Where are the electrons of Lr¹¹⁺?

The lawrencium ion Lr¹¹⁺ has 92 electrons and a fixed nucleus, with H = Σᵢ(−½∇ᵢ² − 103/rᵢ) + W (continuum, nonrelativistic, atomic units), where W sums 1/rᵢⱼ over 4186 pairs. Let n count the electrons within R of the nucleus. Bound ⟨n⟩ in an exact ground state, of energy E, for R = 0.019, 0.065, 0.17, 0.44 and 1.5 bohr.

Bounds are rounded outwards (lower ones down, upper ones up). The gap and percentages come from the printed numbers.

The Hartree–Fock determinant [Xe] 4f¹⁴ 5d¹⁰ 5f¹² 6s² ³H gives E ≤ −33524. So for any number t, a lower bound L on H + tn gives, in the ground state, t⟨n⟩ ≥ L − E ≥ L + 33524. Smearing the 92 electrons to Gaussians of width s lowers their repulsion, and their difference from a screening charge (charges q shaped like exp(−r²/a²)) has a positive Coulomb energy. Dropping that square gives Onsager's inequality W ≥ Σᵢu(rᵢ) − D, with u(r) = maxₛ[Σq erf(r/√(a² + s²))/r − 1/(√(2π)s)] and D = ΣΣqq′/√(π(a² + a′²)). That leaves independent electrons, whose lowest levels we add up. At t = 0, (q, a) = (3.3, 0.019), (13.3, 0.068), (34.7, 0.2), (40, 0.59) gives D ≤ 12337.05 (the unrounded sum of self-energies near 229, 1038, 2402, 1082 and cross terms near 701, 643, 252, 2465, 1011, 2514). At a few radii, with one term for each Gaussian and the smeared electron's self-energy last, adding the terms as rounded:

r | best s | u(r) | screened charge 103 − ru
0.01 | 0.011 | 159 + 216 + 195 + 76 − 36 = 610 | 96.9
0.03 | 0.016 | 100 + 202 + 194 + 76 − 25 = 547 | 86.6
0.1 | 0.034 | 33.0 + 124.6 + 178.4 + 75.7 − 11.7 = 400.0 | 63.0
0.3 | 0.082 | 11.0 + 44.3 + 109.9 + 69.8 − 4.9 = 230.1 | 34.0
1 | 0.29 | 3.30 + 13.30 + 34.70 + 38.74 − 1.38 = 88.66 | 14.3
3 | 1.2 | 1.10 + 4.43 + 11.56 + 13.31 − 0.33 = 30.07 | 12.8

Lower bounds on the filled levels of −½∇² − 103/r + u are 1s² −4709.05, 2s² −847.43, 2p⁶ −825.40, 3s² −228.84, 3p⁶ −217.30, 3d¹⁰ −195.16, 4s² −67.11, 4p⁶ −61.45, 4d¹⁰ −50.66, 4f¹⁴ −35.50, 5s² −20.54, 5p⁶ −18.13, 5d¹⁰ −13.74, 5f¹⁴ −8.26, so E ≥ −21687.86 − 12337.05 ≥ −34025. That gap, 501 or 1.5% of the upper bound's size, gets divided by t, so t can't be small, while a large t distorts the atom.

The term tn is a barrier of radius R for t > 0, which bounds the count from below, and a well for t < 0, which bounds it from above. The screening is refitted each time. The table has the best t tried from a round series, and, if that gives information, a smaller and a larger one.

R | t | L | count
0.019 | 1000 | −32151 | ≥ 1.3
0.019 | 2000 | −30451 | ≥ 1.5
0.019 | 5000 | −26630 | ≥ 1.3
0.019 | −1000 | −36086 | ≤ 2.6
0.019 | −2000 | −38357 | ≤ 2.5
0.019 | −5000 | −47047 | ≤ 2.8
0.065 | 200 | −32105 | ≥ 7.0
0.065 | 500 | −29555 | ≥ 7.9
0.065 | 1000 | −26402 | ≥ 7.1
0.065 | −200 | −36134 | ≤ 13.1
0.065 | −500 | −39716 | ≤ 12.4
0.065 | −1000 | −46958 | ≤ 13.5
0.17 | 70 | −32090 | ≥ 20.4
0.17 | 150 | −30074 | ≥ 23.0
0.17 | 300 | −27104 | ≥ 21.4
0.17 | −70 | −36148 | ≤ 37.5
0.17 | −150 | −38861 | ≤ 35.6
0.17 | −300 | −44748 | ≤ 37.5
0.44 | 30 | −32269 | ≥ 41.8
0.44 | 70 | −30230 | ≥ 47.0
0.44 | 150 | −27447 | ≥ 40.5
0.44 | −20 | −35255 | ≤ 86.6
0.44 | −50 | −37233 | ≤ 74.2
0.44 | −100 | −41182 | ≤ 76.6
1.5 | 20 | −32375 | ≥ 57.4
1.5 | 50 | −30415 | ≥ 62.1
1.5 | 100 | −27654 | ≥ 58.7
1.5 | −700 | −98421 | ≤ 92.8 (no information)

For the barrier of height 70 and radius 0.44, (q, a) = (3.3, 0.019), (13.1, 0.067), (18.9, 0.17), (55, 0.65) gives D ≤ 9891.10 and, per electron, the lower bounds 1s² −4690.58, 2s² −828.79, 2p⁶ −806.90, 3s² −204.77, 3p⁶ −193.89, 3d¹⁰ −173.40, 4s² −40.18, 4p⁶ −35.54, 4d¹⁰ −26.99, 5s² −19.78, 5p⁶ −16.97, 4f¹⁴ −16.11, 5d¹⁰ −11.82, 6s² −8.96, 6p⁶ −7.98, 5g⁶ −6.22, so H + tn ≥ −20338.76 − 9891.10 ≥ −30230. Hence ⟨n⟩ ≥ (−30230 + 33524)/70 ≥ 47.0. Keeping the screening of t = 0 would give only 39.2.

For the well of depth 50 and radius 0.44, (q, a) = (3.3, 0.019), (14.6, 0.07), (43.3, 0.23), (30.4, 0.46) gives D ≤ 14122.58 and, per electron, the lower bounds 1s² −4729.62, 2s² −868.34, 2p⁶ −846.18, 3s² −252.04, 3p⁶ −240.28, 3d¹⁰ −217.55, 4s² −92.61, 4p⁶ −86.83, 4d¹⁰ −75.83, 4f¹⁴ −60.46, 5s² −20.23, 5p⁶ −17.78, 5d¹⁰ −13.48, 5g¹⁴ −8.74, so H + tn ≥ −23109.50 − 14122.58 ≥ −37233. Hence ⟨n⟩ ≤ (−37233 + 33524)/(−50) ≤ 74.2. Keeping the screening of t = 0 would give only 77.9.

Taking the best rows, and that the count lies between 0 and 92:

R | subshells with ⟨r⟩ < R | determinant's count | certified count | enclosed charge 103 − ⟨n⟩
0.019 | 1s | 2.0 | 1.5 to 2.5 | 100.5 to 101.5
0.065 | 1s 2s 2p | 10.0 | 7.9 to 12.4 | 90.6 to 95.1
0.17 | 1s 2s 2p 3s 3p 3d | 28.5 | 23.0 to 35.6 | 67.4 to 80.0
0.44 | 1s 2s 2p 3s 3p 3d 4s 4p 4d 4f | 59.7 | 47.0 to 74.2 | 28.8 to 56.0
1.5 | 1s 2s 2p 3s 3p 3d 4s 4p 4d 4f 5s 5p 5d 5f 6s | 91.0 | 62.1 to 92.0 | 11.0 to 40.9

The intervals span 50%, 45%, 44%, 46% and 33% of the determinant's counts. On average at most 29.9 electrons lie beyond 1.5 bohr.